Gap of an XYZ ferromagnet at its factorizing field on the triangular lattice

Spins ½ sit on the triangular lattice (each site has 6 neighbours). H sums a term h over the bonds: P + (3/2)Q, where P projects on 3|↑↑⟩ − 4|↓↓⟩ and Q on the singlet. Bound the least nonzero level Δ in the limit of large tori.

All bounds are rounded outwards (lower ones down, upper ones up). The percentage width comes from the printed bounds.

In Pauli matrices, h = 5/8 − (123/200)XX′ − (27/200)YY′ − (1/8)ZZ′ − (7/100)(Z + Z′). The two uniform products of |↑⟩ ± (√3/2)|↓⟩ have zero energy, and overlap by 1/7 per site.

Upper bounds. Call one ground state's spin 0 and the orthogonal spin 1. Then h gives 01 the energy 123/100 and 11 the energy 1/25, with amplitude −27/100 for 01 ↔ 10 and −2√3/25 for 01 ↔ 11. Waves of a few flips become orthogonal to both ground states on large tori. One flip spread evenly over all sites costs 6 × 24/25 = 144/25. The normalized uniform waves of one flip and two on bonds have the matrix [[144/25,−12/25], [−12/25,563/50]], whose lowest level gives Δ ≤ 5.719. Bloch waves of all configurations within 1, 2 moves of one flip (4, 21 per cell, 0.05 s) give 5.719, 5.717, and 99.2% of the best one's weight is on single flips. Allowing up to 5 moves gains nothing in the first 4 digits.

Lower bounds come from H² ≥ γH. In H², products of disjoint bonds are ≥ 0, and adjacent ones obey {h,h′} ≥ −c(h + h′), with c set by the worse parity sector of three spins:
on ↓↑↑, ↑↓↑, ↑↑↓, ↓↓↓: h + h′ = [[111,−75,0,−48], [−75,150,−75,0], [0,−75,111,−48], [−48,0,−48,128]]/100, {h,h′} = [[5400,−8325,7929,−6672], [−8325,11250,−8325,7200], [7929,−8325,5400,−6672], [−6672,7200,−6672,8192]]/10000, c = 0.2278 ≤ 0.228
Also h ≤ h² ≤ (3/2)h. So each bond is left with γ = 1 − 10 × 0.228 ≈ −1.3, which proves nothing.

Knabe's argument squares the star of bonds at each site, which counts each adjacent pair once and each h² twice. The star of 6 has gap ≥ 1.152. Then each bond is left with γ = 1.152 + 1.152 − 3/2, and Δ ≥ 0.804.
The triangles of bonds have gap 43/25. Square each instead, correct the count of h², and pay c for the adjacent pairs left over. Then each bond is left with γ = 2 × 1.72 − 3/2 − 6 × 0.228, and Δ ≥ 0.572.

A semidefinite program instead splits H² − γH, sharing out its nearby products and each P and Q among clusters so that every cluster's operator is ≥ 0:
clusters added | shapes so far | unknown weights | Δ ≥ | seconds
three connected sites | 3 | 6 | 1.95 | 0.02
a site with its neighbours and all their mutual bonds | 4 | 19 | 5.644 | 0.1
all connected sets of 4 | 11 | 71 | 5.644 | 0.2
all connected sets of 5 | 33 | 377 | 5.696 | 1
Without the products of disjoint bonds, the last row would give 3.01.

So 5.696 ≤ Δ ≤ 5.717, a width of 0.37% of the upper bound.